Positive kernels for the spin-½ chain with Heisenberg couplings (2/3)^(r − 1) and short-range Heisenberg bonds

Each site n ∈ ℤ has a spin Sₙ of length ½ (ħ = 1), and

H = Σₙ Σᵣ J(r) Sₙ·Sₙ₊ᵣ + Σₙ [−0.25 Sₙ·Sₙ₊₁],

with J(r) = (2/3)^(r − 1) for every r ≥ 1. Bound the ground-state energy per site, e, with no cut-off on the range.

Bounds are rounded outwards (lower ones down, upper ones up), and each term of a lower bound, such as the self-energy, is rounded down. Gaps and percentages come from the printed numbers.

For a block of ℓ adjacent spins with total spin T, let Q(ℓ) = T² ≥ 0. Summed over positions, it holds each pair at distance r < ℓ with weight 2(ℓ − r), and each Sₙ² with weight ℓ. Since J = 1, 2/3, 4/9, 8/27, 16/81, 32/243, … is convex, the numbers a(ℓ) = [J(ℓ − 1) − 2J(ℓ) + J(ℓ + 1)]/2 are positive: a(4) = 2/81, a(5) = 4/243, a(6) = 8/729, a(7) = 16/2187, …. Per site, the sum of a(ℓ)Q(ℓ) over ℓ ≥ 4 is ½G(0) Sₙ² + Σᵣ G(r) Sₙ·Sₙ₊ᵣ, where G equals J for r ≥ 3 and continues inwards along a straight line, G(2) = 16/27, G(1) = 20/27 and G(0) = 8/9. G is called a positive kernel because this operator is nonnegative. Odd blocks have half-integer spin and Q ≥ 3/4, so it is even at least (3/4)[a(5) + a(7) + …] ≥ 0.0222.

Taking that operator out of H leaves J − G = 7/27 at r = 1 and 2/27 at r = 2, the short-range terms, and the self-energy −(4/9) Sₙ² = −1/3. Apart from that constant, this is the sum of the translates of

K = (1/216) (S₁·S₂ + S₂·S₃) + (2/27) S₁·S₃,

and so at least K's lowest level per site. The sectors of K begin at −1/18 ≈ −0.0556 for total spin ½ (2 multiplets) and 1/48 ≈ 0.021 for 3/2 (1). So e ≥ −0.0556 − 0.3334 + 0.0222 = −0.3668.

A matrix-product state of bond dimension 24, with blocks of over 49 spins bounded piecewise by Cauchy–Schwarz, gives e ≤ −0.2889. It has ⟨Q(4)⟩ = 0.80, ⟨Q(5)⟩ = 0.86, ⟨Q(6)⟩ = 0.87, ⟨Q(7)⟩ = 0.86 and ⟨Q(12)⟩ = 0.86. Its Σ a(ℓ)[⟨Q(ℓ)⟩ − min Q(ℓ)] over 4 ≤ ℓ ≤ 49 is 0.0402, which is 52% of the gap from −0.2889 down to −0.3668.

Using only blocks with ℓ ≥ 6 gives G(0), …, G(4) ≈ 0.5267, 0.4609, 0.3951, 0.3292, 0.2634, so J − G ≈ 0.5391, 0.2716, 0.1152, 0.0329. Sharing each remaining term unevenly among its copies on five spins gives

K = 0.05 S₁·S₂ + 0.09455 S₂·S₃ + 0.09455 S₃·S₄ + 0.05 S₄·S₅ + 0.11 S₁·S₃ + 0.0516 S₂·S₄ + 0.11 S₃·S₅ + 0.0576 S₁·S₄ + 0.0576 S₂·S₅ + 0.0329 S₁·S₅.

The sectors of K begin at −0.1409 for total spin ½, −0.079 for 3/2 and 0.1772 for 5/2. So e ≥ −0.1409 − 0.1976 (self-energy) + 0.0098 (odd blocks) − 0.0001 (rounding of the couplings) = −0.3288.

Below, couplings that fit in a cluster are bounded by minimizing over density matrices with equal left and right marginals. The longer ones are each set to their least value, −0.75 J(r), or absorbed in a kernel that equals J at those distances. It is the straight line, or an optimized one that may hold any squares of weighted sums of 25 adjacent spins and reweight the odd blocks. A gap is the distance to −0.2889 as a fraction of |e| ≈ 0.2889.

spins | ΣJ beyond the cluster | bond by bond | gap | straight line | gap | optimized | gap | its time
3 | 1.3 | −1.50001 | 419% | −0.3667 | 27% | −0.347 | 20% | 0.09 s
4 | 0.89 | −1.167 | 304% | −0.3667 | 27% | −0.347 | 20% | 0.1 s
5 | 0.59 | −0.813 | 181% | −0.328 | 14% | −0.312 | 8.0% | 0.1 s
6 | 0.40 | −0.663 | 129% | −0.308 | 6.6% | −0.300 | 3.8% | 0.1 s
7 | 0.26 | −0.524 | 81% | −0.303 | 4.9% | −0.2977 | 3.0% | 0.4 s
8 | 0.18 | −0.461 | 60% | −0.303 | 4.9% | −0.2977 | 3.0% | 0.2 s
9 | 0.12 | −0.386 | 34% | −0.2948 | 2.0% | −0.2923 | 1.2% | 0.5 s
10 | 0.078 | −0.364 | 26% | −0.29341 | 1.6% | −0.2916 | 0.93% | 5 s

Altogether −0.2916 ≤ e ≤ −0.2889. The lower bound comes from the table's optimized entry for ten spins, by a separate certificate that is not printed. On ten spins the optimized kernel leaves a gap of 0.0027, 28 times smaller than the 0.0751 from bounding far bonds one by one. The kernels there, and the uncertified means of Sₙ·Sₙ₊ᵣ, are:

r | J | straight-line G | optimized G | mean with the optimized G | in the trial state
0 | – | 0.113 | 0.146 | – | –
1 | 1.0 | 0.104 | 0.142 | −0.214 | −0.241
2 | 0.67 | 0.095 | 0.134 | −0.261 | −0.213
3 | 0.44 | 0.087 | 0.123 | 0.090 | 0.052
4 | 0.30 | 0.078 | 0.110 | 0.035 | 0.053
5 | 0.20 | 0.069 | 0.095 | −0.049 | −0.018
6 | 0.13 | 0.061 | 0.080 | 0.035 | −0.014
7 | 0.088 | 0.052 | 0.065 | 0.090 | 0.004
8 | 0.059 | 0.043 | 0.050 | −0.261 | 0.005
9 | 0.039 | 0.035 | 0.038 | −0.214 | −0.002